Is there a gap in a qutrit chain with the moves 02 ↔ 22 and 10 ↔ 11 ↔ 20?

Each site of an infinite chain has the states |0⟩, |1⟩, |2⟩, and H = Σhᵢ, where hᵢ acts on 2 consecutive sites as P₁ + P₂ + P₃, with orthogonal projectors on
P₁: |02⟩ − |22⟩
P₂: 3|10⟩ − 2|11⟩ + 2|20⟩
P₃: |01⟩
Bound Δ, the infimum of the positive spectrum over all finite defects and domain walls between zero-energy states.

All bounds are rounded outwards (lower ones down, upper ones up). The percentage width comes from the printed bounds, as does the percentage after “at least”, which is rounded down.

Up to period 3, the repeating patterns on which no term acts are 0 and 12.

Upper bounds. H maps a finite defect in such patterns only to other shapes and positions of it, and any positive level among these is at least Δ (z is the Bloch phase per step, tried at ±1). A search of hundreds of defects for low levels gave these examples:
- …000 1212… cannot move. On it H = 1.
- …1212 000… reaches more than 1000 shapes. Keeping 3, 10, 40, 200, 1000 of them, always adding the narrowest neighbour (widths up to 1, 3, 4, 5, 7), and minimizing ⟨H²⟩/⟨H⟩, which ignores zero modes, gives Δ ≤ 0.648, 0.0963, 0.0331, 0.0298, 0.0297, the last at z = 1.

On 3 sites, h₁+h₂ splits the strings on which it acts into connected classes:
001 (and 1 more with this spectrum): 1
002 022 102 112 122 202 222: [[17,−17,0,0,0,0,0], [−17,34,0,0,0,0,−17], [0,0,35,−12,−17,12,0], [0,0,−12,8,0,−8,0], [0,0,−17,0,17,0,0], [0,0,12,−8,0,25,−17], [0,−17,0,0,0,−17,34]]/34, characteristic polynomial x²(x − 1)(68x⁴ − 272x³ + 348x² − 152x + 19), eigenvalues 0 (×2), 0.211, 0.490, 1, 1.51, …
010 011 020 210 211 220: [[52,−12,12,0,0,0], [−12,42,−8,0,0,0], [12,−8,25,0,0,−17], [0,0,0,18,−12,12], [0,0,0,−12,8,−8], [0,0,−17,12,−8,25]]/34, characteristic polynomial x(x − 1)(289x⁴ − 1156x³ + 1445x² − 578x + 26), eigenvalues 0, 0.0513, 0.684, 1, 1.32, …
021 221: [[1,−1], [−1,1]]/2, eigenvalues 0, 1
100 101 110 111 120 200 201: [[9,0,−6,0,0,6,0], [0,26,0,−6,0,0,6], [−6,0,13,−6,6,−4,0], [0,−6,−6,8,−4,0,−4], [0,0,6,−4,4,0,0], [6,0,−4,0,0,4,0], [0,6,0,−4,0,0,21]]/17, characteristic polynomial x²(x − 1)(4913x⁴ − 19652x³ + 24837x² − 10370x + 740), eigenvalues 0 (×2), 0.0890, 0.661, 1, 1.34, …

Lower bounds. Let εₘ be the least nonzero level of m consecutive terms with open ends. Terms more than 1 apart commute, so their products are ≥ 0, and ‖h‖ ≤ 1. Squaring the block and adding its translates, as Knabe did, then gives Δ ≥ (mεₘ − 1)/(m − 1), which no length below makes positive. More flexibly, a semidefinite program makes Σᵢⱼhᵢhⱼ/(m − |i − j|) − γΣhᵢ/m + Y⊗1 − 1⊗Y ≥ 0 on the block, where Y acts on the excited states of m − 1 terms, within each class of strings that they connect. Over all translates Y cancels and only distant products are missing, so H² ≥ γH and Δ ≥ γ.
m | largest matrix | εₘ ≥ | in the class of | unknowns in Y | γ | seconds
2 | 7 | 0.0512 | 010 | 3 | fails (≈ −0.84) | 0.02
3 | 29 | 0.0124 | 0002 | 48 | fails (≈ −0.11) | 0.04
4 | 133 | 0.0124 | 00021 | 688 | 0.0264 | 0.7
5 | 403 | 0.0124 | 000010 | – | not run | 0.3

What mattered at m = 4. Each version of that inequality is limited by a worst block state (uncertified), whose products at distance 0, 1, … add up to about the best γ, in units of its energy. With Y = 0 it has 35, 53, 12, ≈0% of its energy on successive terms, whereas Y forces equal shares.
version | % of its energy in the leading parts of h | products by distance | γ
Y = 0 | P₂: 47, P₃: 27, P₁: 26 | 1.000, −1.359, 0.081, ≈0 | none
no products beyond distance 1 | P₂: 47, P₃: 34, P₁: 19 | 1.000, −1.253 | none
full | P₃: 48, P₂: 46, P₁: 6 | 1.0000, −1.1442, 0.1673, 0.0034 | 0.0264

So 0.0264 ≤ Δ ≤ 0.0297, a width of 11% of the upper bound. The level ε₅ ≤ 0.0125, with 34, 54, 12, ≈0, ≈0% of its energy on successive terms (averaged over its degenerate states), lies at least 52% below Δ: the ends put it inside the bulk gap.